Weighted Anderson clusters for the spin-(½, 1, 1) Heisenberg distorted diamond chain

Each cell n ∈ ℤ has spins aₙ, bₙ and cₙ of lengths ½, 1 and 1 (ħ = 1), and

H = Σₙ [aₙ·bₙ + cₙ·aₙ₊₁ + 2 bₙ·cₙ + 0.75 (aₙ·cₙ + bₙ·aₙ₊₁)].

Bound the ground-state energy per cell, e, by sharing each coupling among its copies in a finite cluster, equally and then optimally.

Gaps come from the printed, rounded bounds.

If the translates of K add up to H, then e is at least K's lowest level. All bounds are verified and rounded outwards. On the consecutive sites a₁, b₁, c₁, a₂ (written a₁…a₂), equal shares give

K = a₁·b₁ + c₁·a₂ + 2 b₁·c₁ + (3/4) (a₁·c₁ + b₁·a₂).

For total spin 0, with a₁ + b₁ of length ½ or 3/2, the matrix is [[−25/6, √2/6], [√2/6, −43/12]]. The sectors of K begin at −4.25 for total spin 0 (2 multiplets), −4.021 for 1 (4), −1.135 for 2 (3) and 3.75 for 3 (1). So e ≥ −4.25.

On a₁…b₂, equal shares give

K = (1/2) (a₁·b₁ + a₂·b₂) + c₁·a₂ + 2 b₁·c₁ + (3/4) (a₁·c₁ + b₁·a₂).

For total spin 0, with a₁ + b₁ and a₁ + b₁ + c₁ of lengths (½, ½), (3/2, ½), (½, 3/2) or (3/2, 3/2), the matrix is [[−19/6, √2/2, 0, √10/12], [√2/2, −25/6, −1/12, √5/6], [0, −1/12, −7/24, √5/3], [√10/12, √5/6, √5/3, −15/8]]. The sectors of K begin at −4.5542 for total spin 0 (4 multiplets), −4.536 for 1 (9), −3.826 for 2 (8), −1.021 for 3 (4) and 3.75 for 4 (1). So e ≥ −4.555.

The lowest multiplet has ⟨a₁·b₁⟩ = 0.21 and ⟨a₂·b₂⟩ = −0.99. To first order, moving part of a positive coupling to a copy with a higher mean raises the level. Optimizing and rounding gives

K = 0.9 a₁·b₁ + 0.1 a₂·b₂ + c₁·a₂ + 2 b₁·c₁ + 0.75 a₁·c₁ + 0.75 b₁·a₂.

The sectors of K begin at −4.115 for total spin 0, −4.199 for 1, −3.967 for 2, −1.107 for 3 and 3.75 for 4. So e ≥ −4.199.

Matrix-product states of bond dimension χ give e ≤ −3.845 (χ = 2), −4.137 (χ = 4), −4.156 (χ = 8) and −4.157 (χ = 16 to 48). For 9 of the 17 clusters tried, picked by their results, the table has the lower bound with equal shares, that level's total spin, and the bound with optimized shares. A gap is the distance to −4.157 as a fraction of |e| ≈ 4.157.

cluster | spins | states | equal shares | total spin | gap | optimized | gap | time
a₁…a₂ | 4 | 36 | −4.25 | 0 | 2.2% | −4.25 | 2.2% | 0.02 s
b₁…c₂ | 5 | 162 | −4.199 | ½ | 1.0% | −4.199 | 1.0% | 0.02 s
a₁…c₂ | 6 | 324 | −4.470 | 0 | 7.5% | −4.199 | 1.0% | 0.03 s
a₁…a₃ | 7 | 648 | −4.179 | ½ | 0.53% | −4.176 | 0.46% | 0.06 s
b₁…b₃ | 7 | 972 | −4.596 | 0 | 11% | −4.185 | 0.67% | 0.09 s
c₁…c₃ | 7 | 972 | −4.596 | 0 | 11% | −4.185 | 0.67% | 0.06 s
a₁…b₃ | 8 | 1944 | −4.362 | ½ | 4.9% | −4.176 | 0.46% | 0.1 s
a₁…c₃ | 9 | 5832 | −4.254 | ½ | 2.3% | −4.171 | 0.34% | 0.2 s
a₁…a₄ | 10 | 11664 | −4.187 | 0 | 0.72% | −4.171 | 0.34% | 2 s

So −4.171 ≤ e ≤ −4.157. The lower bound comes from the row a₁…a₄, whose shares are listed below. The cluster b₁…b₃, which cuts a₁·b₁, a₁·c₁ on the left and b₃·c₃, a₃·c₃, b₃·a₄ on the right, leaves an optimized gap of 0.028, which is 1.5 times the 0.019 of a₁…a₃, which cuts c₀·a₁, b₀·a₁ on the left and a₃·b₃, a₃·c₃ on the right. On a₁…a₃ optimizing gains 0.003. With the rest kept equal, reweighting aₙ·bₙ and cₙ·aₙ₊₁ alone recovers 98% of the unrounded gain; bₙ·cₙ alone, under 0.1%; aₙ·cₙ and bₙ·aₙ₊₁ alone, 95% (separate gains need not add up).

On a₁…a₄, the rounded shares below, listed from left to right, prove e ≥ −4.171. At the optimum, some state of the lowest level gives all copies of a term one mean. The means are uncertified.

term | copies' means at equal shares | new shares | common mean at the optimum | trial state
aₙ·bₙ | −0.78, −0.29, −0.75 | 0.11, 0.51, 0.38 | −0.540 | −0.506
cₙ·aₙ₊₁ | −0.75, −0.29, −0.78 | 0.39, 0.5, 0.11 | −0.540 | −0.506
bₙ·cₙ | −1.70, −1.92, −1.70 | 0.49, 1.03, 0.48 | −1.815 | −1.827
aₙ·cₙ | 0.48, 0.22, 0.46 | 0.08, 0.37, 0.3 | 0.360 | 0.339
bₙ·aₙ₊₁ | 0.46, 0.22, 0.48 | 0.31, 0.37, 0.07 | 0.360 | 0.339

Periodic rings have the uncertified energies per cell −4.1988 for 2 cells (below [−4.171, −4.157]) and −4.1279 for 3 (above).

With coupling J on aₙ·cₙ and bₙ·aₙ₊₁, the cluster a₁…b₂ has these rounded best shares. The upper bounds use χ ≤ 16.

J | equal-share bound | shares of aₙ·bₙ | e ≥ | e ≤
0.375 | −4.617 | 0.75, 0.25 | −4.509 | −4.426
1.125 | −4.746 | 1, 0 | −4.25 | −4.132
1.5 | −5.318 | 1.25, −0.25 | −4.948 | −4.580
2.25 | −6.740 | 1.75, −0.75 | −6.387 | −5.567